# Superexchange as a rigorous lower bound: one C–H σ bond and one unpaired electron of the cyclopropyl radical with its C2–H7 bond stretched to 2.35 Å

The cyclopropyl radical (C₃H₅, SMILES C1C[CH]1, with its heavy atoms numbered from the left), with its C2–H7 bond stretched from 1.08 to 2.35 Å. We keep 3 electrons in 3 atom-centred combinations of ROHF/6-31G orbitals of the doublet, and freeze the other 20. They are 1 = sp(C2→H7), 2 = s(H7), 3 = sp(C3). Only the Coulomb integrals (pp|qq) are kept, and the mean field of the others is included in h.

H = Σ h_pq E_pq + ½ Σ (pq|rs) (E_pq E_rs − δ_qr E_ps), where E_pq = a†_p↑ a_q↑ + a†_p↓ a_q↓. It is defined by these rounded integrals, in millihartree, with h_pq = h_qp and (pq|rs) = (qp|rs) = (rs|pq). Any others are zero.
h11 = −957, h22 = −893, h33 = −848, h12 = −88, h13 = −84, h23 = 13
(11|11) = 628, (11|22) = 273, (11|33) = 283, (22|22) = 600, (22|33) = 167, (33|33) = 580

Proved bounds are rounded outwards, and the gaps between them come from the printed numbers. Means, estimates and other approximate numbers below are rounded one at a time, so a list of them can miss its exact total in the last digit, and one that shows as zero may just be small. The bounds and gains that are used to compare choices come from unrounded coefficients, so a proof with rounded ones can differ from them. Choices that are combined are tuned again together, so their gains do not simply add.

The aim is to bound the lowest energy E of 3 electrons from below, starting from the limit of weak hopping. Write n_p = E_pp, T_pq = E_pq + E_qp and S_p for the spin in orbital p, with numbers in place of subscripts, as in T12.

## Charges, spins and hops

H = D − 88 T12 − 84 T13 + 13 T23,
where D depends only on the occupations. It is Σ h_pp n_p, plus (pp|pp) for each doubly occupied orbital, plus (pp|qq) n_p n_q for each p < q.

Writing the occupations of orbitals 1 to 3 in a row, D is lowest for 111, where it is −1975. If the hops t T_pq between two singly occupied orbitals lead to occupations that are higher by Δ and Δ′, second-order perturbation theory lowers their singlet by J ≈ 2t²/Δ + 2t²/Δ′. That is Anderson's superexchange, which is an estimate and not a bound.

| hop | t | rise in D | estimated J |
| --- | --- | --- | --- |
| T12 | −88 | 407 (to 201), 275 (to 021) | 94.4 |
| T13 | −84 | 342 (to 210), 300 (to 012) | 88.3 |
| T23 | 13 | 378 (to 120), 468 (to 102) | 1.6 |

## A trial state

H is small enough to diagonalize numerically, so we use the ground state to choose the total spin and up to six ways to pair the spins. Start from a spin state Φ with the occupations 111, creating the electrons in the order of their orbitals. A bracket [pq] means that the spins of p and q are ↑↓ − ↓↑, and any other lone spin is up. Then mix in the hops, with amplitudes that are tuned between 0 and twice the estimate −t/Δ, and rounded:
Φ = 10[12] + 9[13]
X = 0.22 E12 + 0.3 E21 + 0.25 E13 + 0.25 E31 − 0.07 E23
ψ = (1 + X + X²/2) Φ
Summing exactly over its determinants gives, for the main couplings and hops,
⟨S1·S2⟩ ≈ −0.41, ⟨S1·S3⟩ ≈ −0.37
⟨T12⟩ ≈ 1.09, ⟨T13⟩ ≈ 1.02
The hops contribute −180.88 to its energy and the rest of H −1902.58, both rounded up, so E ≤ −2083.4.

## Completing the square on each hop

When orbitals p and q hold two electrons, T_pq connects only their singlet |s⟩ to |20⟩ and |02⟩, each with the amplitude √2. For any α, α′ > 0 take the vectors x = α|20⟩ + √2 t|s⟩ and y = α′|02⟩ + √2 t|s⟩. The nonnegative operator xx†/α + yy†/α′ is then that part of t T_pq, plus α|20⟩⟨20| + α′|02⟩⟨02| + J|s⟩⟨s|. When they hold one or three electrons, T_pq has the eigenvalues ±1, so t T_pq + |t| ≥ 0. Altogether,
t T_pq ≥ −F(n_p, n_q) − J |s⟩⟨s|, with J = 2t²/α + 2t²/α′,
where F(2, 0) = α, F(0, 2) = α′, F = |t| when n_p + n_q is odd, and F = 0 otherwise. On singly occupied orbitals |s⟩⟨s| = ¼ − S_p·S_q.

A larger α gives a smaller J, but it is taken from the energy of the ionic occupations, which mustn't sink below the rest. So α can be about Δ, less |t| for each other hop that the transfer leaves with an odd number of electrons, plus the spin energy that the transfer destroys. Occupations with two transfers limit the sum of two α, and at a fixed sum, Σ t²/α is least with each α in proportion to |t|. These values were tuned numerically, and each J is rounded up. To allow for rounding, the tuning for a proof keeps 1.5 millihartree to spare on all the occupations but those of Φ.

| hop | Σ of the sizes of the other hops at its ends | α | α′ | J |
| --- | --- | --- | --- | --- |
| T12 | 97 | 435 | 303 | 86.8 |
| T13 | 101 | 366 | 324 | 82.2 |
| T23 | 172 | 92 | 92 | 7.4 |

Now H is at least D − Σ F plus spin terms. These are −J/4 for each hop whose orbitals are both singly occupied, and the Heisenberg model
86.8 S1·S2 + 82.2 S1·S3 + 7.4 S2·S3

## Bounding the spins

Each S_p·S_q lies between −¾ and ¼, which gives about −132.3. But a spin can't satisfy all its couplings at once, so split the model into clusters and bound each whole. Three spins with the couplings a, b and c have their lowest doublet at −(a + b + c)/4 − ½ √(a² + b² + c² − ab − bc − ca), because adding (a + b + c)/4 leaves an operator whose square is constant on doublets.

- 86.8 S1·S2 + 82.2 S1·S3 + 7.4 S2·S3 has a, b, c = 86.8, 82.2, 7.4, so the lowest doublet is near −82.7 and the state with all spins up near 44.1. It is at least −82.8.

With −J/4 for each hop between lone spins, summed and rounded down, the spin terms in 111 are at least −82.8 − 44.1 = −126.9.

## Checking the occupations

An empty or doubly occupied orbital has no spin, so it drops out of its clusters, and what is left of each is bounded in the same way, rounding down. What remains is a classical problem: to find the lowest total among the 7 ways to occupy the orbitals. The closest contenders are these.

| occupations | D − D(111) | Σ F | spin terms, at least | total |
| --- | --- | --- | --- | --- |
| 111 | 0 | 0 | −126.9 | −126.9 |
| 021 | 275 | 400 | 0 | −125 |
| 012 | 300 | 425 | 0 | −125 |
| 210 | 342 | 467 | 0 | −125 |
| 201 | 407 | 532 | 0 | −125 |

The other 2 have totals of at least 114. Hence E ≥ −1975 − 126.9 = −2101.9.

The lower bound is at most 18.5 below the upper bound. Evaluating each nonnegative part in ψ shows where that slack lies.

| part | slack |
| --- | --- |
| the squares for T12 | 5.8 |
| the squares for T13 | 6.3 |
| the squares for T23 | 3.8 |
| the bounds on the spin terms | 0.1 |
| occupations whose total isn't the lowest | 2.4 |
| rounding of the total and of the rows above | 0.1 |

## Result

So −2101.9 ≤ E ≤ −2083.4 is proved for this Hamiltonian. The window is 18.5 millihartree wide. Diagonalizing in floating point gives E ≈ −2083.8, which isn't part of the proof.

# The same method for 5 electrons in 4 orbitals of the radical [CH2]N(N)OC with its N2–O bond stretched to 2.05 Å

The radical C₂H₇N₂O (SMILES [CH2]N(N)OC, with its heavy atoms numbered from the left), with its N2–O bond stretched from 1.46 to 2.05 Å. Bond lengths in Å: C1–N2 1.36. We keep 5 electrons in 4 atom-centred combinations of ROHF/6-31G orbitals of the doublet, and freeze the other 36. They are 1 = p(O), 2 = p(C1), 3 = p(N2), 4 = p′(O). Only the Coulomb integrals (pp|qq) and the larger exchange integrals (pq|pq) are kept, and the mean field of the others is included in h.

H = Σ h_pq E_pq + ½ Σ (pq|rs) (E_pq E_rs − δ_qr E_ps), where E_pq = a†_p↑ a_q↑ + a†_p↓ a_q↓. It is defined by these rounded integrals, in units of 10 millihartree, with h_pq = h_qp and (pq|rs) = (qp|rs) = (rs|pq). Any others are zero.
h11 = −236, h22 = −127, h33 = −162, h44 = −234, h13 = −2, h23 = −15, h34 = 7
(11|11) = 77, (11|22) = 18, (11|33) = 26, (11|44) = 69, (22|22) = 59, (22|33) = 34, (22|44) = 19, (33|33) = 74, (33|44) = 28, (44|44) = 77
(14|14) = 4

The aim is to bound the lowest energy E of 5 electrons from below, starting from the limit of weak hopping.

## Charges, spins and hops

An exchange integral K = (pq|pq) contributes −2K S_p·S_q − ½ K n_p n_q, and also moves a pair between the occupations (n_p, n_q) = (2, 0) and (0, 2) with the amplitude K. Adding K to the energy of each of those two makes that pair hopping a square. Dropping these squares leaves
H ≥ D − 2 T13 − 15 T23 + 7 T34 − 8 S1·S4,
where D depends only on the occupations. It is Σ h_pp n_p, plus (pp|pp) for each doubly occupied orbital, plus ((pp|qq) − ½ K) n_p n_q for each p < q, less K where they hold (2, 0) or (0, 2).

Writing the occupations of orbitals 1 to 4 in a row, D is lowest for 2111, where it is −615.

| hop | t | rise in D | estimated J |
| --- | --- | --- | --- |
| T13 | −2 | 48 (to 1121) | none |
| T23 | −15 | 35 (to 2201), 30 (to 2021) | 27.86 |
| T34 | 7 | 47 (to 2120), 44 (to 2102) | 4.31 |

## A trial state

H is small enough to diagonalize numerically, so we use the ground state to choose the total spin and up to six ways to pair the spins. Start from a spin state Φ with the occupations 2111, creating the electrons in the order of their orbitals. A bracket [pq] means that the spins of p and q are ↑↓ − ↓↑, and any other lone spin is up. Then mix in the hops, with amplitudes that are tuned between 0 and twice the estimate −t/Δ, and rounded:
Φ = 10[23] − [24]
X = 0.05 E31 + 0.38 E23 + 0.42 E32 − 0.16 E34 − 0.19 E43
ψ = (1 + X + X²/2) Φ
Summing exactly over its determinants gives, for the main couplings and hops,
⟨S2·S3⟩ ≈ −0.53, ⟨S3·S4⟩ ≈ −0.06
⟨T23⟩ ≈ 1.73, ⟨T34⟩ ≈ −0.32
The hops contribute −28.35 to its energy and the rest of H −605.64, both rounded up, so E ≤ −633.99.

## Completing the square on each hop

These values were tuned numerically, and each J is rounded up.

| hop | Σ of the sizes of the other hops at its ends | α | α′ | J |
| --- | --- | --- | --- | --- |
| T13 | 22 | 6 | 69 | 1.45 |
| T23 | 9 | 45 | 46 | 19.79 |
| T34 | 17 | 36 | 15 | 9.26 |

A hop that has an odd number of electrons in 2111 itself would lose a whole |t| there. But its two values of F need only have a product of at least t², so move most of the cost to the other side:
T13: F(1, 2) = 13 and F(2, 1) = 0.31

Now H is at least D − Σ F plus spin terms. These are −J/4 for each hop whose orbitals are both singly occupied, and the Heisenberg model
1.45 S1·S3 − 8 S1·S4 + 19.79 S2·S3 + 9.26 S3·S4

## Bounding the spins

In 2111 only orbitals 2, 3 and 4 have spins, so concentrate on the couplings among those, and bound each of the others by itself. Each S_p·S_q lies between −¾ and ¼, which gives about −21.79. But a spin can't satisfy all its couplings at once, so split the model into clusters and bound each whole.

- 19.79 S2·S3 + 9.26 S3·S4 has a, b, c = 19.79, 0, 9.26, so the lowest doublet is near −15.84 and the state with all spins up near 7.26. It is at least −15.84.

With −J/4 for each hop between lone spins, summed and rounded down, the spin terms in 2111 are at least −15.84 − 7.27 = −23.11.

## Checking the occupations

What remains is a classical problem: to find the lowest total among the 16 ways to occupy the orbitals. The closest contenders are these.

| occupations | D − D(2111) | Σ F | spin terms, at least | total |
| --- | --- | --- | --- | --- |
| 2111 | 0 | 0.31 | −23.11 | −23.42 |
| 1112 | 5 | 7 | −21.25 | −23.25 |
| 2021 | 30 | 53 | 0 | −23 |
| 2201 | 35 | 58 | 0 | −23 |
| 1022 | 36 | 59 | 0 | −23 |
| 1202 | 39 | 62 | 0 | −23 |
| 0122 | 61 | 84 | 0 | −23 |

The other 9 have totals of at least −4. Hence E ≥ −615 − 23.42 = −638.42.

The lower bound is at most 4.43 below the upper bound.

| part | slack |
| --- | --- |
| the squares for T13 | 0.84 |
| the squares for T23 | 0.22 |
| the squares for T34 | 2.19 |
| the squares for pair hopping | 0.03 |
| the bounds on the spin terms | 0.30 |
| occupations whose total isn't the lowest | 0.83 |
| rounding of the total and of the rows above | 0.02 |

## Letting α depend on the other orbitals

A transfer can cost much less once other electrons have moved, and a single α has to respect the cheapest case. The least rise in D for each of the main hops between lone spins, first from 2111 and then from any occupations with one electron at each of its ends, is: T23, 30 and 30; T34, 44 and −12.

The other orbitals' occupations commute with T_pq, so its squares may depend on them. When they differ from those in 2111, use other values β and β′ in place of α and α′. The singlet then costs 2t²/β + 2t²/β′, and any excess over J, rounded up, becomes F(1, 1).

With everything optimized again and nothing rounded, the bound would be about −638.16 without any β. From there, using β for one hop would gain (computed, not proved): T23, 0.00; T34, 0.00. Doing it for all of these would gain 0.00. That is too little of the gap of 4.43 to be worth a second proof.

## Result

So −638.42 ≤ E ≤ −633.99 is proved for this Hamiltonian. The window is 4.43 wide (about 44 millihartree). Diagonalizing in floating point gives E ≈ −634.02, which isn't part of the proof.

# The same method for one O–O σ bond and two unpaired electrons of the triplet [O]O[O] with its O1–O2 and O2–O3 bonds stretched to 1.70 Å

The triplet O₃ (SMILES [O]O[O], with its heavy atoms numbered from the left), with its O1–O2 and O2–O3 bonds stretched from 1.26 to 1.70 Å. It lies in the yz plane. We keep 4 electrons in 4 atom-centred combinations of ROHF/6-31G orbitals of the triplet, and freeze the other 20. They are 1 = p(O2→O3), 2 = p(O3→O2), 3 = px(O3), 4 = p(O1). Only the Coulomb integrals (pp|qq) and the larger exchange integrals (pq|pq) are kept, and the mean field of the others is included in h.

H = Σ h_pq E_pq + ½ Σ (pq|rs) (E_pq E_rs − δ_qr E_ps), where E_pq = a†_p↑ a_q↑ + a†_p↓ a_q↓. It is defined by these rounded integrals, in millihartree, with h_pq = h_qp and (pq|rs) = (qp|rs) = (rs|pq). Any others are zero.
h11 = −1800, h22 = −1990, h33 = −1917, h44 = −1379, h12 = −185, h14 = −58, h24 = −4
(11|11) = 859, (11|22) = 383, (11|33) = 336, (11|44) = 293, (22|22) = 839, (22|33) = 746, (22|44) = 179, (33|33) = 830, (33|44) = 170, (44|44) = 837
(23|23) = 45

The aim is to bound the lowest energy E of 4 electrons from below, starting from the limit of weak hopping.

## Charges, spins and hops

An exchange integral K = (pq|pq) contributes −2K S_p·S_q − ½ K n_p n_q, and also moves a pair between the occupations (n_p, n_q) = (2, 0) and (0, 2) with the amplitude K. Adding K to the energy of each of those two makes that pair hopping a square. Dropping these squares leaves
H ≥ D − 185 T12 − 58 T14 − 4 T24 − 90 S2·S3,
where D depends only on the occupations. It is Σ h_pp n_p, plus (pp|pp) for each doubly occupied orbital, plus ((pp|qq) − ½ K) n_p n_q for each p < q, less K where they hold (2, 0) or (0, 2).

Writing the occupations of orbitals 1 to 4 in a row, D is lowest for 1111, where it is −5001.5.

| hop | t | rise in D | estimated J |
| --- | --- | --- | --- |
| T12 | −185 | 392.5 (to 2011), 539.5 (to 0211) | 301.3 |
| T14 | −58 | 515 (to 2110), 595 (to 0112) | 24.4 |
| T24 | −4 | 692.5 (to 1210), 625.5 (to 1012) | 0.1 |

## A trial state

H is small enough to diagonalize numerically, so we use the ground state to choose the total spin and up to six ways to pair the spins. Start from a spin state Φ with the occupations 1111, creating the electrons in the order of their orbitals. A bracket [pq] means that the spins of p and q are ↑↓ − ↓↑, and any other lone spin is up. Then mix in the hops, with amplitudes that are tuned between 0 and twice the estimate −t/Δ, and rounded:
Φ = 10[12] + 2[13] + [14]
X = 0.38 E12 + 0.31 E21 + 0.11 E14 + 0.11 E41 + 0.01 E42
ψ = (1 + X + X²/2) Φ
Summing exactly over its determinants gives, for the main couplings and hops,
⟨S1·S2⟩ ≈ −0.55, ⟨S2·S3⟩ ≈ 0.09
⟨T12⟩ ≈ 1.65, ⟨T14⟩ ≈ 0.24
The hops contribute −319.2 to its energy and the rest of H −4899.2, both rounded up, so E ≤ −5218.4.

## Completing the square on each hop

These values were tuned numerically, and each J is rounded up.

| hop | Σ of the sizes of the other hops at its ends | α | α′ | J |
| --- | --- | --- | --- | --- |
| T12 | 62 | 577 | 702 | 216.2 |
| T14 | 189 | 225 | 155 | 73.4 |
| T24 | 243 | 314 | 314 | 0.3 |

Now H is at least D − Σ F plus spin terms. These are −J/4 for each hop whose orbitals are both singly occupied, and the Heisenberg model
216.2 S1·S2 + 73.4 S1·S4 − 90 S2·S3 + 0.3 S2·S4

## Bounding the spins

Each S_p·S_q lies between −¾ and ¼, which gives about −239.9. But a spin can't satisfy all its couplings at once, so split the model into clusters and bound each whole. The formula for three spins also gives the lowest singlet of four spins, with a, b, c = J12 + J34, J13 + J24, J14 + J23 in terms of their couplings. Every level of four spins that isn't a singlet appears among the four states with one spin down.

- 216.2 S1·S2 + 73.4 S1·S4 − 90 S2·S3 + 0.3 S2·S4 has a, b, c = 216.2, 0.3, −16.6, so the lowest singlet is near −162.4, the lowest state with one spin down near −176.8 and the state with all spins up near 50.0. It is at least −176.8.

With −J/4 for each hop between lone spins, summed and rounded down, the spin terms in 1111 are at least −176.8 − 72.5 = −249.3.

## Checking the occupations

What remains is a classical problem: to find the lowest total among the 19 ways to occupy the orbitals. The closest contenders are these.

| occupations | D − D(1111) | Σ F | spin terms, at least | total |
| --- | --- | --- | --- | --- |
| 1111 | 0 | 0 | −249.3 | −249.3 |
| 2011 | 392.5 | 639 | 0 | −246.5 |
| 0211 | 539.5 | 764 | 0 | −224.5 |
| 2020 | 555.5 | 802 | 0 | −246.5 |
| 0202 | 610.5 | 857 | 0 | −246.5 |

The other 14 have totals of at least −209. Hence E ≥ −5001.5 − 249.3 = −5250.8.

The lower bound is at most 32.4 below the upper bound.

| part | slack |
| --- | --- |
| the squares for T12 | 0.9 |
| the squares for T14 | 20.7 |
| the squares for T24 | 1.6 |
| the squares for pair hopping | 0.0 |
| the bounds on the spin terms | 2.1 |
| occupations whose total isn't the lowest | 7.0 |
| rounding of the total and of the rows above | 0.1 |

## Letting α depend on the other orbitals

The least rise in D for each of the main hops between lone spins, first from 1111 and then from any occupations with one electron at each of its ends, is: T12, 392.5 and −154; T14, 515 and 477; T24, 625.5 and 117.

The other orbitals' occupations commute with T_pq, so its squares may depend on them. When they differ from those in 1111, use other values β and β′ in place of α and α′.

With everything optimized again and nothing rounded, the bound would be about −5250.0 without any β. From there, using β for one hop would gain (computed, not proved): T12, 17.1; T14, 17.1; T24, 0.0. Doing it for all of these would gain 17.1. A hop can help with others though not alone, so start from all of them, and leave out each in turn, smallest gain first, if nine tenths of that total remains. Do it for T14.

| hop | α | α′ | J | β, β′ and F(1, 1) |
| --- | --- | --- | --- | --- |
| T12 | 560 | 707 | 219.1 | none |
| T14 | 533 | 613 | 23.6 | 152, 133, 71.3 |
| T24 | 440 | 440 | 0.2 | none |

The clusters become
- 219.1 S1·S2 + 23.6 S1·S4 − 90 S2·S3 + 0.2 S2·S4 has a, b, c = 219.1, 0.2, −66.4, so the lowest singlet is near −167.6, the lowest state with one spin down near −171.4 and the state with all spins up near 38.2. It is at least −171.5.

With −J/4 for each hop between lone spins, summed and rounded down, the spin terms in 1111 are at least −171.5 − 60.8 = −232.3.

| occupations | D − D(1111) | Σ F | spin terms, at least | total |
| --- | --- | --- | --- | --- |
| 1111 | 0 | 0 | −232.3 | −232.3 |
| 1201 | 53.5 | 260.3 | −23.6 | −230.4 |
| 1021 | 78.5 | 260.3 | −23.6 | −205.4 |
| 2011 | 392.5 | 622 | 0 | −229.5 |
| 2110 | 515 | 722 | −22.5 | −229.5 |
| 0211 | 539.5 | 769 | 0 | −229.5 |
| 0112 | 595 | 802 | −22.5 | −229.5 |
| 0202 | 610.5 | 840 | 0 | −229.5 |

The other 11 have totals of at least −156.5. Hence E ≥ −5001.5 − 232.3 = −5233.8.

The lower bound is at most 15.4 below the upper bound.

| part | slack |
| --- | --- |
| the squares for T12 | 1.2 |
| the squares for T14 | 11.0 |
| the squares for T24 | 1.9 |
| the squares for pair hopping | 0.0 |
| the bounds on the spin terms | 0.2 |
| occupations whose total isn't the lowest | 1.1 |

## Result

So −5233.8 ≤ E ≤ −5218.4 is proved for this Hamiltonian. The window is 15.4 millihartree wide. Diagonalizing in floating point gives E ≈ −5218.6, which isn't part of the proof.